Bounds from closed walks for the mass-imbalanced Hubbard model on the two-leg ladder at n = 1

Spin-½ electrons move on an infinite one-dimensional lattice with sites A and B in each cell. Each cell's bonds, with the far end's cell offset in brackets, are of two types:
  α (legs): A–A(1), B–B(1), with t↑ = 1, t↓ = 0.5
  β (rungs): A–B, with t↑ = 2, t↓ = 1
Each site has three bonds.

  H = Σ_bonds [−t↑ T↑_ij − t↓ T↓_ij] + Σ_sites U d_i,

with T↑_ij = c†_i↑ c_j↑ + h.c., T↓_ij = c†_i↓ c_j↓ + h.c., n_i = n_i↑ + n_i↓ and d_i = n_i↑ n_i↓. Here U = 4. There is n = 1 electron per site, with any magnetization, and e is the ground-state energy per site. What do closed walks prove about e and ⟨d⟩?

Bounds are rounded outwards (lower ones down, upper ones up). Gaps come from the printed bounds, as does the percentage after “at least”, which is rounded down.

The Langer–Mattis bound. The lattice is bipartite, so averaging over particle–hole conjugation makes every ⟨n_iσ⟩ = ½. Then b_iσ = (2n_i,−σ − 1)c_iσ has {b, b†} = 1 and ⟨{c, b†}⟩ = 0, so c and b obey Pauli's principle as two orbitals would. Since d = (c†b + b†c)/4 + n_σ/2, H is quadratic in them apart from U/4 per site, and a level ε of the spin-up hopping matrix gives the block [[ε, 2/3], [2/3, 0]] for spin up and 0.5 times that for spin down, with U shared in the ratio of the hoppings. Filling the negative levels gives
  e ≥ 1 − avg √(0.5625ε² + 1),
where avg is the mean over that matrix's spectrum. The Fermi sea of the mean hopping in a staggered magnetic field ±Δ has ⟨d_i⟩ = ¼ − m_i², m_i being its staggered shift of ⟨n_i↑⟩. With |U|m² ≥ 2Δm − Δ²/|U|,
  e ≤ 1 + Δ²/4 − avg √(0.5625ε² + Δ²).

At wave number k the levels solve ε² + (4 cos k)ε − 2 + 2 cos 2k = 0. Let w count the walks of j steps to each site, weighted by the product of their t. Then Σw², averaged over the start, is M_2j = avg ε^2j.
  From A (and likewise B), by j:
    1: 2 on B; 1 on A(−1), A(1). Σw² = 6.
    2: 6 on A; 4 on B(−1), B(1); 1 on A(−2), A(2). Σw² = 70.
    3: 20 on B; 15 on A(−1), A(1); 6 on B(−2), B(2); 1 on A(−3), A(3). Σw² = 924.
    4: 70 on A; 56 on B(−1), B(1); 28 on A(−2), A(2); 8 on B(−3), B(3); 1 on A(−4), A(4). Σw² = 12870.
    5: 252 on B; 210 on A(−1), A(1); 120 on B(−2), B(2); 45 on A(−3), A(3); 10 on B(−4), B(4); 1 on A(−5), A(5). Σw² = 184756.
    6: 924 on A; 792 on B(−1), B(1); 495 on A(−2), A(2); 220 on B(−3), B(3); 66 on A(−4), A(4); 12 on B(−5), B(5); 1 on A(−6), A(6). Σw² = 2704156.
So M_2 = 6, M_4 = 70, M_6 = 924, M_8 = 12870, M_10 = 184756 and M_12 = 2704156.

In x = ε², the square root has negative even derivatives and positive odd ones. So Gauss's quadrature overestimates its mean, and Radau's, with an extra node at x = 0, underestimates it.
  One Gauss node, at M_2: e ≥ 1 − √(0.5625 × 6 + 1) ≥ −1.0917.
  One Radau node, at M_4/M_2 = 35/3 with weight M_2²/M_4 = 18/35, and Δ = 1.5: 1 + 0.5625 − (17/35) × 1.5 − (18/35)√(0.5625 × 35/3 + 2.25) gives e ≤ −0.6927.
More nodes are zeros of the orthogonal polynomials P_(j+1) = εP_j − a_j P_(j−1), with a_j = 6, 17/3, 161/51, 12723/2737, ≈3.5343, ≈4.3985. Numbers marked ≈ are rounded from exact fractions, which the later steps use. An equation with ≈ has rounded coefficients, and the nodes solve the exact one. Each sum is of weight × square root, and its bound is certified from unrounded values.
  Gauss, to M_6: 17x² − 252x + 322 = 0 at 1.41234 and 13.41119; 0.61766 × 1.33957 + 0.38234 × 2.92298 ≈ 1.94497, so e ≥ −0.9450.
  Radau, to M_8, Δ = 1.43: 161x² − 3135x + 11781 = 0 at 5.08670 and 14.38535; 0.35999 × 1.43000 + 0.34487 × 2.21499 + 0.29514 × 3.18381 ≈ 2.21834, so e ≤ −0.7071.
  Gauss, to M_10: 4241x³ − 97570x² + 532521x − 283910 = 0 at 0.59668, 7.55039 and 14.85929; 0.48131 × 1.15570 + 0.27289 × 2.29065 + 0.24580 × 3.05914 ≈ 1.93328, so e ≥ −0.9333.
  Radau, to M_12, Δ = 1.42: x³ − 27.405x² + 211.21x − 388.8 ≈ 0 at 2.68390, 9.54676 and 15.17425; 0.29800 × 1.42000 + 0.27262 × 1.87779 + 0.22162 × 2.71780 + 0.20776 × 3.24837 ≈ 2.21228, so e ≤ −0.7081.
Walks of 16 steps give −0.9318 ≤ e ≤ −0.7082, and of 24 or 32 steps give −0.9315 ≤ e ≤ −0.7082, in <0.1 s. By Radau's rule the lower formula is at most −0.9314.

Anderson's bound instead spreads one cell of H − μN over equivalent terms of an operator h on the sites A0 B0 A1 B1 A2 B2, numbered from 1, and takes its lowest level over all particle numbers. Sites are named by position, so B1 is site B of cell 1. The best weights, at μ = 2.55, round to
  h = −(T↓_13 + T↓_24 + T↓_35 + T↓_46)/4 − 0.31(T↓_12 + T↓_56)/2 − 0.69 T↓_34 − 2(T↑_13 + T↑_24 + T↑_35 + T↑_46)/4 − 0.7(T↑_12 + T↑_56)/2 − 1.3 T↑_34 + 2.14(d_1 + d_2 + d_5 + d_6)/4 + 5.86(d_3 + d_4)/2 − 1.8(n_1 + n_2 + n_5 + n_6)/4 − 3.3(n_3 + n_4)/2.
With 0, 1, 2, … electrons the lowest levels are about 0.00, −3.16, −4.74, −5.53, −6.04, −6.47, −6.839, −6.832, −6.77, −6.63, −6.20, −4.99, −2.20. The proved minimum gives e ≥ [−6.8389 + 2.55 × 2]/2 ≥ −0.8695.
Below, U varies, and the best bounds' gap is relative to |upper bound|.
U | Langer–Mattis | cluster | upper bound | gap
1 | −1.3073 | −1.2965 | −1.2518 | 3.6%
2 | −1.1569 | −1.1270 | −1.0329 | 9.1%
4 | −0.9315 | −0.8695 | −0.7082 | 23%
8 | −0.6499 | −0.5661 | −0.4018 | 41%
16 | −0.3864 | −0.3160 | −0.2083 | 52%
The cluster is better in every row. At large U the two formulas tend to −6.75/|U| and −3.375/|U|.

At U = 4, a matrix-product state of bond dimension 100 improves the upper bound to −0.8422, so at least 60% of the gap between the two 32-step bounds lies on the upper side. Thus −0.8695 ≤ e ≤ −0.8422. The lower bound comes from the cluster, as worked above. Since e is concave in U with slope ⟨d⟩, the chord to U = 8 gives ⟨d⟩ ≥ (−0.5661 + 0.8422)/4 ≥ 0.069, and that to U = 2 gives ⟨d⟩ ≤ (−0.8422 + 1.1270)/2 ≤ 0.143. Uncertified, the lower formula's slope is 0.094, and the best trial state has 0.104.